Confining the equilibrium size of ¹A₁g in two electrons on four charges 1/2 (square)

Two electrons move in the continuum around fixed point charges: X(1), X(2), X(3) and X(4) go round a square of side R. In atomic units Ĥ = h₁ + h₂ + 1/r₁₂ + C/R, with h = −∇²/2 − (1/2)/r_X(1) − (1/2)/r_X(2) − (1/2)/r_X(3) − (1/2)/r_X(4). Here C/R is the centres' exact repulsion, so C is 4·(1/4)/1 + 2·(1/4)/1.414 ≈ 1.354. The point group is D4h, with X(1) at (0.71, 0, 0)R, X(2) at (0, 0.71, 0)R, X(3) at (−0.71, 0, 0)R and X(4) at (0, −0.71, 0)R. E(R) is the lowest level in ¹A₁g (totally symmetric). Where is its minimum, with the shape held fixed?

Bounds are rounded outwards (lower ones down, upper ones up), C is rounded down in the bound for small R, and each chord's constant term comes from its rounded slope. Gaps and percentages come from the printed numbers, and the gaps are rounded up.

At each size, h is replaced by certified lower bounds on its levels, and 1/r₁₂ by the smaller (Q r₁₂ Q)⁻¹ on a set Q of orbital pairs. That is Bazley's lower bound on E, and it also gives a ρ below the next level. A normalized ψ of K correlated Gaussians gives the upper bound λ, with residual r = (Ĥ − λ)ψ. For a shift c that makes Ĥ + c positive, (Ĥ − E)(Ĥ − ρ)/(Ĥ + c) ≥ 0. This weighted form of Temple's inequality puts E within the gap μ(ρ + c)/(ρ − λ) of λ, for a certified μ ≥ ⟨r|(Ĥ + c)⁻¹|r⟩, rounded up far enough to cover the rounding of λ. An uncertified scan with a small basis locates the well and guides the choice of sizes. At R = 1.77, where ρ = −0.306 and c = 1.866:

K | λ | weighted gap
8 | −0.58553 | 0.00137·1.56/0.27953 ≤ 0.00765
16 | −0.58600 | 0.000191·1.56/0.28000 ≤ 0.00107
32 | −0.586071 | 2.40×10⁻⁵·1.56/0.280071 ≤ 0.000134
64 | −0.5860793 | 1.81×10⁻⁶·1.56/0.2800793 ≤ 0.0000101
128 | −0.58607990 | 2.02×10⁻⁷·1.56/0.28007990 ≤ 0.00000113

The well's lowest upper bound is U = −0.58607990, at R = 1.77. Other sizes, each with its own c, can do with fewer Gaussians where they lie well above that:

R | Bazley | ρ | K | λ | weighted gap | best lower bound L | seconds
0.7 | −0.1683 | 0.340 | 8 | −0.1445 | 0.00248·3.307/0.4845 ≤ 0.0170 | −0.1615 | 3.9
1.4 | −0.5847 | −0.236 | 16 | −0.56708 | 0.000201·1.828/0.33108 ≤ 0.00111 | −0.56819 | 4.8
1.68 | −0.5986 | −0.294 | 64 | −0.58519632 | 1.52×10⁻⁶·1.611/0.29119632 ≤ 0.00000841 | −0.58520473 | 21
1.752 | −0.5986 | −0.303 | 128 | −0.586037572 | 1.72×10⁻⁷·1.555/0.283037572 ≤ 0.000000945 | −0.586038517 | 62
1.7675 | −0.5985 | −0.305 | 128 | −0.586077730 | 1.81×10⁻⁷·1.56/0.281077730 ≤ 0.000001005 | −0.586078735 | 63
1.77 | −0.5984 | −0.306 | 128 | −0.58607990 | 2.02×10⁻⁷·1.56/0.28007990 ≤ 0.00000113 | −0.58608103 | 60
1.779 | −0.5983 | −0.307 | 128 | −0.586078142 | 1.81×10⁻⁷·1.543/0.279078142 ≤ 0.000001001 | −0.586079143 | 54
1.793 | −0.5982 | −0.309 | 128 | −0.58604611 | 1.83×10⁻⁷·1.547/0.27704611 ≤ 0.00000103 | −0.58604714 | 54
1.86 | −0.5971 | −0.315 | 64 | −0.5854376 | 1.95×10⁻⁶·1.508/0.2704376 ≤ 0.0000109 | −0.5854485 | 20
2.2 | −0.5827 | −0.338 | 16 | −0.57419 | 0.000225·1.337/0.23619 ≤ 0.00128 | −0.57547 | 5.1
4.3 | −0.4607 | −0.367 | 8 | −0.4581 | 0.00173·0.699/0.0911 ≤ 0.0133 | −0.4607 | 4.5
9 | −0.3340 | −0.283 | 8 | −0.3326 | 0.00164·0.707/0.0496 ≤ 0.0234 | −0.3340 | 4.2
19 | −0.2846 | −0.270 | 8 | −0.28407 | 0.000178·0.799/0.01407 ≤ 0.01011 | −0.2846 | 4.0

Scaling lengths by R turns R²Ĥ into a kinetic energy plus R times a fixed potential, so R²E is concave and lies above its chords. Between sizes a and b, R²(E − U) is therefore at least its own chord less |U|(R − a)(b − R). Give each size with L > U the reach w = R√((L − U)/|U|), rounded down. By Cauchy–Schwarz, E stays above U between two sizes whose reaches add up to more than the step between them:

R | L − U | w | w + next w, against the step
0.7 | 0.42457990 | 0.595 | 0.839 > 0.7
1.4 | 0.01788990 | 0.244 | 0.3089 > 0.28
1.68 | 0.00087517 | 0.0649 | 0.0796 > 0.072
1.752 | 0.000041383 | 0.0147 | 0.01719 > 0.0155
1.7675 | 0.000001165 | 0.00249 | —
1.77 | −0.00000113 | no reach | —
1.779 | 0.000000757 | 0.00202 | 0.01542 > 0.014
1.793 | 0.00003276 | 0.0134 | 0.0744 > 0.067
1.86 | 0.00063140 | 0.061 | 0.357 > 0.34
2.2 | 0.01060990 | 0.296 | 2.276 > 2.1
4.3 | 0.12537990 | 1.98 | 7.88 > 4.7
9 | 0.25207990 | 5.9 | 19.5 > 10
19 | 0.30147990 | 13.6 | —

For small R, uniting the centres and dropping the electrons' repulsion (1s², charge 2) gives E ≥ −4 + 1.3535/R, which is at least 0.51 up to R = 0.3. Its reach there is 0.41, and 1.005 > 0.4 joins it to R = 0.7. For large R, the lowest level of h is above −0.1969 at R = 19 and never falls on stretching (Lieb and Simon), so from there on E ≥ −0.3938 > U. Over all R, then, E is lowest between R = 1.7675 and 1.779 (±0.32%). The chords there, rounded down to R²E ≥ 1.83861600 − 2.07612953R and 1.84429503 − 2.07933802R, keep E above −0.5860811 and −0.5860840, so that minimum is in [−0.5860840, −0.58607990]. The minimum is between 0.33607990 and 0.3360840 below separated centres with one 1s electron on a charge 1/2 and one 1s electron on another charge 1/2 (−1/8 − 1/8 = −0.25), a depth known to ±0.00061%. Other ways of breaking up, or of changing shape, may lie lower. Bazley's bounds alone first exceed U at R = 1.4 and 2.2, going outwards.